Two-mode Dicke model of 2 + 2 qubits

Qubits with Pauli matrices X, Y, Z form groups of N = 2 and 2, and Σₛ sums over group s. They couple to two untruncated modes through q = a + a†, q′ = b + b† and yₛ = ΣₛXᵢ/√Nₛ. In units of a's quantum,
H = a†a + b†b + 0.5Σ₁Zᵢ + 0.75Σ₂Zᵢ + 0.2qy₁ + 0.3qy₂ − 0.2q′y₁ + 0.25q′y₂.
Enclose the ground energy E over all spin sectors, and ⟨q²⟩.

Bounds and percentage ranges are rounded outwards (lower ends down, upper ends up), and product states' energies are rounded up. Gaps and percentage errors come from the printed numbers.

With |A|² = A†A, a†a = |a − a†|²/4 + q²/4 − 1/2, so the commuting coordinates x = (q, q′, y₁, y₂) have the potential xᵀKx/4, with K = [1, 0, 0.4, 0.6; 0, 1, −0.4, 0.5; 0.4, −0.4, 0, 0; 0.6, 0.5, 0, 0]. The qubits' splittings are Δ = 1, 1.5. If each group were an oscillator (Holstein–Primakoff), the squared frequencies would be the eigenvalues of diag(1, 1, 1, 1.5)(K + diag(0, 0, 1, 1.5)), so z⁴ − 5.25z³ + 8.515z² − 4.88z + 0.9054 = 0 and z ≈ 0.420, 0.498, 1.56, 2.77. The unrounded roots estimate E as (Σ√z − 4.5)/2 − 2.5 ≈ −2.61596. A product state with ⟨X⟩ = 0, 0, and each mode in its best Gaussian state, gives E ≤ −2.5000. Ritz's method on 4464 permutation-symmetric states about it gives E ≤ −2.6092, a gain of C ≈ 0.109.

From below, subtract |A|²/4 for one operator A on each mode and each qubit, as if the ground state were a Gaussian in x.
For a: A = (a − a†) + 0.932q − 0.018q′ + 0.211y₁ + 0.256y₂. Its commutator leaves (0.932 − 1)/2 = −0.034.
For b: A = (b − b†) − 0.018q + 0.947q′ − 0.208y₁ + 0.212y₂. Its commutator leaves (0.947 − 1)/2 = −0.0265.
For a qubit of group 1: A = −icY + 1.035(X − y₁/√2) + (0.203q − 0.2q′ + 0.991y₁ − 0.004y₂)/√2. Its own X has the weight 1.035 + (0.991 − 1.035)/2 = 1.013, so c = 1/1.013 ≈ 0.98717 makes the commutator supply 0.5Z. In the sum over the group, Σ(X − y/√N)² = N − y² and its cross terms cancel, so the group costs 2(c² + 1.035²)/4 ≤ 1.0229.
For a qubit of group 2: A = −icY + 1.268(X − y₂/√2) + (0.299q + 0.248q′ − 0.005y₁ + 1.222y₂)/√2. Its own X has the weight 1.268 + (1.222 − 1.268)/2 = 1.245, so c = 1.5/1.245 ≈ 1.20482, and the cost is 2(c² + 1.268²)/4 ≤ 1.5298.
Let W's rows be the linear forms in x that end each A. What is left of K is
K + diag(0, 0, 1.035², 1.268²) − WᵀW = [0.000442, 0.00027, −0.000074, 0.000658; 0.00027, 0.001363, 0.000214, −0.000012; −0.000074, 0.000214, 0.001334, 0.000154; 0.000658, −0.000012, 0.000154, 0.004044].
That is positive semidefinite, with the nonzero pivots 4.4e-4, 0.0012, 0.0013, 0.0028, so E ≥ −0.034 − 0.0265 − 1.0229 − 1.5298 = −2.6132.

With more digits, and with parts of W left out:
restriction | lower bound | gap/C | time
no x in the modes' A (adiabatic) | −3.501 | 8.2 | 10 ms
W diagonal | −3.286 | 6.2 | 10 ms
no q or q′ in the qubits' A | −2.744 | 1.2 | 10 ms
no y in the modes' A | −2.694 | 0.78 | 10 ms
no restriction | −2.6112 | 0.018 | 10 ms
The oscillator estimate is too low by 4.3% to 6.3% of C.

Re-optimized squares give H + 0.05q² ≥ −2.5546 and H − 0.05q² ≥ −2.6773. Subtracting E ≤ −2.6092 and dividing shows 1.092 ≤ ⟨q²⟩ ≤ 1.362 in the ground state, where a's vacuum has 1.

With one thing changed, and C taken afresh in each row:
change | product state's ⟨X⟩ | its energy | oscillator estimate | E | gap/C
mode–qubit couplings × 0.25 | 0, 0 | −2.5000000 | −2.5063591 | [−2.5063474, −2.5063417] | 9.0e-4
× 0.5 | 0, 0 | −2.500000 | −2.526026 | [−2.525817, −2.525726] | 0.0035
× 0.75 | 0, 0 | −2.50000 | −2.56103 | [−2.55982, −2.55929] | 0.0089
× 1.5 | 0, 0 | −2.500 | −2.869 | [−2.793, −2.774] | 0.069
× 2 | 0.728, 0.814 | −2.799 | unstable | [−3.197, −3.093] | 0.35
each N × 4 | 0, 0 | −10.00000 | −10.11596 | [−10.11467, −10.11401] | 0.0058
each N × 20 | 0, 0 | −50.00000 | −50.11596 | [−50.11570, −50.11555] | 0.0013